Two-dimensional NH⁷⁺ at a bond length of 2, odd in x: from a local energy fitted at a few configurations to a proof

An electron moves in the xz plane around two fixed nuclei on the z axis: A, of charge 7, at z = −1, and B, of charge 1, at z = 1. Its distances are a from A and b from B. E is the lowest level that is odd in x. In atomic units, without the constant Coulomb energy between A and B,
  H = −∇²/2 + V, with V = −7/a − 1/b.
A large variational calculation gives E ≈ −11.3857 (computed), and the continuum for this symmetry starts at 0. The task is to prove a lower bound without a basis set.

The configurations are |a − b| ≤ 2 ≤ a + b. Let c = (a² + b² − 4)/(2ab), the cosine of the angle between the directions to A and B. The lowest state is unique and has no nodes beyond those that its symmetry forces, so it is χ times a function of a and b, where χ = x. As ∇²χ = 0, ∇²(χf) = χΔf, where Δf = ∇²f + 2∇χ·∇f/χ. Then
  |∇a|² = 1, |∇b|² = 1, ∇a·∇b = c, Δa = 3/a, Δb = 3/b.

The local energy of φ = χ exp(−S) is
  W = Hφ/φ = V + ΔS/2 − |∇S|²/2.
For any state ψ of this form, integration by parts gives ⟨ψ|H − W|ψ⟩ = ∫|∇ψ − ψ∇φ/φ|²/2 ≥ 0, so E ≥ inf W (Barta's inequality). Here S must be finite inside the region. It may have cusps, but no kink across a line, which would add a delta function to W. It is easy to choose the coefficients that maximize the lowest W on a sample of configurations, but that proves nothing, since the optimum tends to push W down wherever it is not sampled. So minimize W numerically to find a counterexample, a simple configuration where W is lower, add it to the sample, and optimize again. The coefficients are rounded one at a time, optimizing the rest again. Rounding can lower W a little. The final bound is a round number just below inf W, and its gap to E comes from the printed numbers. Where W can diverge, the constraint is that its leading coefficient is not negative. Limits are for ε → 0⁺.

Take S = αa + βb + γ ln(3 − a + b) + δ ln(10 + a² + b²), for which
  ∂S/∂a = α + 2δa/(10 + a² + b²) − γ/(3 − a + b),
  ∂S/∂b = β + 2δb/(10 + a² + b²) + γ/(3 − a + b),
  ΔS = 3α/a + 3β/b + 16δ/(10 + a² + b²) − 4δa²/(10 + a² + b²)² − 4δb²/(10 + a² + b²)² − 8δabc/(10 + a² + b²)² − 3γ/(a(3 − a + b)) + 3γ/(b(3 − a + b)) − 2γ/(3 − a + b)² + 2γc/(3 − a + b)².
The last two terms of S were picked by scanning about 30 simple ones, with constants sized from the variational wave function. That scan already optimized S over all configurations, and proved E ≥ −11.3982 with
  S = 4.846a − 0.22b + 0.89 ln(3 − a + b) + 0.195 ln(10 + a² + b²).
Here the coefficients are found again from a sample, and the known optimum's gap to E sets how finely to round, and when to stop.

Begin with a sample of typical configurations, drawn at random from the variational wave function and moved to the nearest points of a coarse grid:
  a = 0.09, b = 1.99 (on the side of A): W ≈ −78.28029 + 16.66667α + 0.7537688β − 3.292877γ + 0.532379δ − (0.7071068α − 0.06277497β − 0.1571187γ − 0.008774586δ)² − (0.7043148β + 0.1437377γ + 0.2006825δ)²
  a = 0.65, b = 2.55 (on the side of A): W ≈ −11.1614 + 2.30769α + 0.588235β − 0.35581γ + 0.403902δ − (0.707107α + 0.623918β − 0.0169774γ + 0.242317δ)² − (0.332756β + 0.0679094γ + 0.100269δ)²
  a = 0.15, b = 2.05 (on the side of A): W ≈ −47.1545 + 10α + 0.731707β − 1.9179γ + 0.518407δ − (0.707107α + 0.258698β − 0.0915121γ + 0.0894757δ)² − (0.658085β + 0.134303γ + 0.189676δ)²
  a = 0.3, b = 1.9 (on the side of A): W ≈ −23.8596 + 5α + 0.789474β − 0.975027γ + 0.547712δ − (0.707107α − 0.186081β − 0.194171γ − 0.0206455δ)² − (0.682183β + 0.148301γ + 0.189219δ)²
  a = 0.5, b = 2.3 (on the side of A): W ≈ −14.4348 + 3α + 0.652174β − 0.503472γ + 0.456165δ − (0.707107α + 0.473454β − 0.0486776γ + 0.18565δ)² − (0.525206β + 0.109418γ + 0.155466δ)²
  a = 0.8, b = 2.4 (on the side of A): W ≈ −9.16667 + 1.875α + 0.625β − 0.289461γ + 0.422368δ − (0.707107α + 0.441942β − 0.0576446γ + 0.198335δ)² − (0.551985β + 0.119997γ + 0.161557δ)²
  a = 0.3, b = 2.1 (on the side of A): W ≈ −23.8095 + 5α + 0.714286β − 0.919037γ + 0.504162δ − (0.707107α + 0.280598β − 0.088856γ + 0.110536δ)² − (0.649049β + 0.135219γ + 0.188δ)²
  a = 0.25, b = 2.15 (on the side of A): W ≈ −28.465 + 6α + 0.69767β − 1.0972γ + 0.49497δ − (0.70711α + 0.45058β − 0.052353γ + 0.15601δ)² − (0.54496β + 0.11122γ + 0.15957δ)²
  a = 0.45, b = 2.35 (on the side of A): W ≈ −15.9811 + 3.33333α + 0.638298β − 0.557687γ + 0.448487δ − (0.707107α + 0.576718β − 0.0266099γ + 0.212844δ)² − (0.409141β + 0.0834981γ + 0.122287δ)²
  a = 0.34, b = 1.74 (on the side of A): W ≈ −21.163 + 4.4118α + 0.86207β − 0.89581γ + 0.58221δ − (0.70711α − 0.51204β − 0.27708γ − 0.098992δ)² − (0.48766β + 0.11083γ + 0.12912δ)²
The last five were added one at a time, because the fits to smaller samples lost too much in rounding.

Round 1. The best coefficients for the sample are about δ = 0.23, γ = −3, β = 0.5768 and α = 4.0366, and the lowest W in it is then −11.3759. That is above the computed E, so W must be lower somewhere else.
A counterexample is a = 2 + ε, b = ε (at B), where
  εW → 3β/2 + 3γ/2 − 1.
With these coefficients that is −4.6, so W → −∞. Add it to the sample.

Round 2. The best coefficients for the sample are about δ = 0.204, γ = 0.89, β = −0.223 and α = 4.8455, and the lowest W in it is then −11.3942.
A counterexample is a = 0.1, b = 1.9 (between A and B, on the side of A), where
  W ≈ −70.5263 + 15α + 0.789474β − 3.04733γ + 0.55244δ − (0.707107α − 0.707107β − 0.294628γ − 0.1869δ)².
With these coefficients that is −11.4015. Add it to the sample.

Round 3. The best coefficients for the sample are about δ = 0.195, γ = 0.89, β = −0.2205 and α = 4.8464, and the lowest W in it is then −11.3946.
A counterexample is a = 0.75, b = 2.25 (on the side of A), where
  W ≈ −9.77778 + 2α + 0.666667β − 0.321902γ + 0.452608δ − (0.707107α + 0.340459β − 0.0814773γ + 0.165934δ)² − (0.619748β + 0.137722γ + 0.178487δ)².
With these coefficients that is −11.3980. Add it to the sample.

Round 4. The best coefficients for the sample are about δ = 0.18, γ = 0.881, β = −0.2143 and α = 4.8448, and the lowest W in it is then −11.3958.
A counterexample is a = 0.3, b = 2 (on the side of A), where
  W ≈ −23.8333 + 5α + 0.75β − 0.946129γ + 0.525669δ − (0.707107α + 0.053033β − 0.139165γ + 0.0451665δ)² − (0.705115β + 0.150025γ + 0.200175δ)².
With these coefficients that is −11.3990. Add it to the sample.

Round 5. The best coefficients for the sample are about δ = 0.194, γ = 0.884, β = −0.2172 and α = 4.844, and the lowest W in it is then −11.3975.
A counterexample is a = 0.06, b = 1.94 (between A and B, on the side of A), where
  W ≈ −117.1821 + 25α + 0.7731959β − 5.048492γ + 0.543796δ − (0.7071068α − 0.7071068β − 0.2897979γ − 0.19312δ)².
With these coefficients that is −11.3997. Add it to the sample.

Round 6. The best coefficients for the sample are about δ = 0.196, γ = 0.89, β = −0.22 and α = 4.8457, and the lowest W in it is then −11.3976.
No configuration is much lower now. With S = 4.8457a − 0.22b + 0.89 ln(3 − a + b) + 0.196 ln(10 + a² + b²), the inequality W ≥ −11.398, with its denominators cleared, was verified rigorously for all configurations by Bernstein subdivision. That proves E ≥ −11.398, which leaves a gap of 0.012 to the computed E. This bound is better than the −11.3982 that the scan had already proved. Without rounding, the lowest W in the sample could reach −11.3974 (computed). So no coefficients can give more than about that, and the rest of the gap needs more terms.